A sum of squares for the XY model in a field on a bow tie

Each site has a spin ½ with Pauli matrices X, Y, Z, and a string is a product of these. Enclose the lowest eigenvalue E₀ of
  (a) H = −3X₁X₂ − 2X₁X₃ − 2X₂X₃ − 2X₃X₄ − 2X₃X₅ − 3X₄X₅ − 2Y₁Y₂ − Y₁Y₃ − Y₂Y₃ − Y₃Y₄ − Y₃Y₅ − 2Y₄Y₅ − 3Z₁ − 3Z₂ − 2Z₃ − 3Z₄ − 3Z₅
  (b) H = −X₁X₂ − 2X₁X₃ − 2X₂X₃ − 2X₃X₄ − 2X₃X₅ − X₄X₅ − 3Y₁Y₂ − 3Y₁Y₃ − 3Y₂Y₃ − 3Y₃Y₄ − 3Y₃Y₅ − 3Y₄Y₅ − Z₁ − Z₂ − 5Z₃ − Z₄ − Z₅

Bounds are rounded outwards (lower ones down, upper ones up). Unless stated otherwise, percentages come from the rounded numbers as printed.

(a) Giving each term its own lowest eigenvalue, E₀ ≥ −36. The aim is to write the energy as a constant plus squares A†A, whose means cannot be negative. H is unchanged by the site permutations (1 4 2 5) and (1 2). Average the ground state over the group that these generate, and write ≃ between operators that then have equal means. Then H ≃ −6X₁X₂ − 8X₁X₃ − 4Y₁Y₂ − 4Y₁Y₃ − 12Z₁ − 2Z₃. In A†A, two strings with real coefficients leave a cross term only if they commute, and a relative factor i reverses that. Take
  A₁ = 3X₃X₄ − 4X₃X₅ + Y₃Y₅ + 2iX₃Y₄ − 4iX₃Y₅ + iX₄Y₅
    A₁†A₁ = 47 − 24X₄X₅ − 12Z₄ + 8Z₃Z₅ − 32Z₅ + 8X₃X₄Z₅ + 4Z₃Y₄Y₅ − 8Z₃ − 16Y₄Y₅ − 8X₃X₄ ≃ 47 − 24X₁X₂ − 44Z₁ + 8Z₁Z₃ + 8Z₁X₂X₃ + 4Y₁Y₂Z₃ − 8Z₃ − 16Y₁Y₂ − 8X₁X₃
  A₂ = Y₄Y₅ − 6Z₃ + 2Z₅ + 5iX₂Y₃ − iX₃Y₄ − 3iX₃Y₅ − iZ₁X₂Y₃ + 3iX₁Z₂Y₃
    A₂†A₂ = 86 − 12Z₃Y₄Y₅ − 24Z₃Z₅ − 60X₂X₃ − 12Y₃Y₄ − 36Y₃Y₅ + 12Z₁X₂X₃ − 36X₁Z₂X₃ − 12X₃X₅ − 10Z₁ + 6Y₄Y₅ − 6Y₁Y₂ ≃ 86 − 12Y₁Y₂Z₃ − 24Z₁Z₃ − 72X₁X₃ − 48Y₁Y₃ − 24Z₁X₂X₃ − 10Z₁
Let W = 3A₁†A₁ + A₂†A₂, and compare it with the energy term by term:
operator | coefficient in W | in 12H
X₁X₂ | 3·(−24) = −72 | −72
X₁X₃ | 3·(−8) − 72 = −96 | −96
Y₁Y₂ | 3·(−16) = −48 | −48
Y₁Y₃ | −48 | −48
Z₁ | 3·(−44) − 10 = −142 | −144
Z₃ | 3·(−8) = −24 | −24
Z₁Z₃ | 3·8 − 24 = 0 | 0
Z₁X₂X₃ | 3·8 − 24 = 0 | 0
Y₁Y₂Z₃ | 3·4 − 12 = 0 | 0
1 | 3·47 + 86 = 227 | 0
So 12H ≃ W − 227 − 2Z₁. As ⟨W⟩ ≥ 0 and no string's mean exceeds 1 in size, E₀ ≥ (−227 − 2)/12 = −229/12 ≥ −19.0834.

For an upper bound, take these blocks side by side (unnormalized, with Z = 1 on ↑):
  5|↑↑⟩ − 3|↑↓⟩ − 3|↓↑⟩ + |↓↓⟩ on sites 1 and 2, with ⟨X₁⟩ = ⟨X₂⟩ = −9/11, ⟨Y₁⟩ = ⟨Y₂⟩ = 0, ⟨Z₁⟩ = ⟨Z₂⟩ = 6/11, ⟨X₁X₂⟩ = 7/11, ⟨Y₁Y₂⟩ = 2/11
  6|↑↑↑⟩ − 5|↑↑↓⟩ − 5|↑↓↑⟩ + 2|↑↓↓⟩ − 6|↓↑↑⟩ + 3|↓↑↓⟩ + 3|↓↓↑⟩ − |↓↓↓⟩ on sites 3, 4 and 5, with ⟨X₃⟩ = −136/145, ⟨Y₃⟩ = 0, ⟨Z₃⟩ = 7/29, ⟨Z₄⟩ = ⟨Z₅⟩ = 67/145, ⟨X₃X₄⟩ = ⟨X₃X₅⟩ = 118/145, ⟨Y₃Y₄⟩ = ⟨Y₃Y₅⟩ = 26/145, ⟨X₄X₅⟩ = 104/145, ⟨Y₄Y₅⟩ = 32/145
A term's mean is the product of its parts' means in the blocks. This gives ⟨H⟩ = −3·(7/11) − 2·(−9/11)·(−136/145) − 2·(−9/11)·(−136/145) − 2·(118/145) − 2·(118/145) − 3·(104/145) − 2·(2/11) − 26/145 − 26/145 − 2·(32/145) − 3·(6/11) − 3·(6/11) − 2·(7/29) − 3·(67/145) − 3·(67/145) ≤ −18.0771.

Hence −19.0834 ≤ E₀ ≤ −18.0771, a gap of 5.6% of the trial energy's depth below the spectrum's mean (at 0). Numerically (uncertified) E₀ ≈ −18.4693, so the lower bound has 61% of the slack. Of the unrounded lower bound's slack in the ground state, in shares rounded to add up, the squares in turn hold 65%, 24%, and the leftover terms 11%.

(b) Term by term, E₀ ≥ −37. Average as before. Then H ≃ −2X₁X₂ − 8X₁X₃ − 6Y₁Y₂ − 12Y₁Y₃ − 4Z₁ − 5Z₃. Take
  A₁ = 9 − 5X₃X₅ − 4Y₃Y₄ − 5Y₄Y₅ + 4iY₃X₄ − 8iY₃X₅ + 6iY₄X₅
    A₁†A₁ = 263 − 90X₃X₅ − 168Y₃Y₄ − 90Y₄Y₅ + 40Z₃X₄X₅ − 80Z₃ + 40Y₃Y₅ − 32Z₄ − 40Y₃Z₄Y₅ + 80Y₃Y₄Z₅ − 60Z₅ − 64X₄X₅ ≃ 263 − 90X₁X₃ − 128Y₁Y₃ − 90Y₁Y₂ + 40X₁X₂Z₃ − 80Z₃ − 92Z₁ + 40Y₁Z₂Y₃ − 64X₁X₂
  A₂ = X₁X₂ − 2X₁X₃ + 2iZ₁Y₂X₃
    A₂†A₂ = 9 − 4X₂X₃ − 8Y₁Y₂ ≃ 9 − 4X₁X₃ − 8Y₁Y₂
  A₃ = 1 + X₄X₅ − 5Z₃ − 4iY₂X₃ + iY₃X₄ + iY₃X₅ − iY₁Z₂X₃
    A₃†A₃ = 46 + 4X₄X₅ − 10Z₃ − 10Z₃X₄X₅ − 40Y₂Y₃ − 10X₃X₄ − 10X₃X₅ − 10Y₁Z₂Y₃ ≃ 46 + 4X₁X₂ − 10Z₃ − 10X₁X₂Z₃ − 40Y₁Y₃ − 20X₁X₃ − 10Y₁Z₂Y₃
Let W = 2A₁†A₁ + 11A₂†A₂ + 8A₃†A₃:
operator | in W | in 48H
X₁X₂ | 2·(−64) + 8·4 = −96 | −96
X₁X₃ | 2·(−90) + 11·(−4) + 8·(−20) = −384 | −384
Y₁Y₂ | 2·(−90) + 11·(−8) = −268 | −288
Y₁Y₃ | 2·(−128) + 8·(−40) = −576 | −576
Z₁ | 2·(−92) = −184 | −192
Z₃ | 2·(−80) + 8·(−10) = −240 | −240
X₁X₂Z₃ | 2·40 + 8·(−10) = 0 | 0
Y₁Z₂Y₃ | 2·40 + 8·(−10) = 0 | 0
1 | 2·263 + 11·9 + 8·46 = 993 | 0
So 48H ≃ W − 993 − 20Y₁Y₂ − 8Z₁. Thus E₀ ≥ (−993 − 20 − 8)/48 = −1021/48 ≥ −21.2709.

For an upper bound, take these blocks side by side:
  3|↑↑⟩ − 3i|↑↓⟩ − 3i|↓↑⟩ − 2|↓↓⟩ on sites 1 and 2, with ⟨X₁⟩ = ⟨X₂⟩ = 0, ⟨Y₁⟩ = ⟨Y₂⟩ = −30/31, ⟨Z₁⟩ = ⟨Z₂⟩ = 5/31, ⟨X₁X₂⟩ = 6/31, ⟨Y₁Y₂⟩ = 30/31
  5i|↑↑↑⟩ + 7|↑↑↓⟩ + 7|↑↓↑⟩ − 5i|↑↓↓⟩ + 5|↓↑↑⟩ − 4i|↓↑↓⟩ − 4i|↓↓↑⟩ − 2|↓↓↓⟩ on sites 3, 4 and 5, with ⟨X₃⟩ = 0, ⟨Y₃⟩ = −182/209, ⟨Z₃⟩ = 87/209, ⟨Z₄⟩ = ⟨Z₅⟩ = 21/209, ⟨X₃X₄⟩ = ⟨X₃X₅⟩ = 42/209, ⟨Y₃Y₄⟩ = ⟨Y₃Y₅⟩ = 178/209, ⟨X₄X₅⟩ = 60/209, ⟨Y₄Y₅⟩ = 200/209
This gives ⟨H⟩ = −6/31 − 2·(42/209) − 2·(42/209) − 60/209 − 3·(30/31) − 3·(−30/31)·(−182/209) − 3·(−30/31)·(−182/209) − 3·(178/209) − 3·(178/209) − 3·(200/209) − 5/31 − 5/31 − 5·(87/209) − 21/209 − 21/209 ≤ −19.8297.

Hence −21.2709 ≤ E₀ ≤ −19.8297, a gap of 7.3% of the trial energy's depth below the spectrum's mean (at 0). Numerically E₀ ≈ −20.5985, so the upper bound has 53% of the slack. The squares hold 31%, 16%, 27%, and the leftover terms 26%.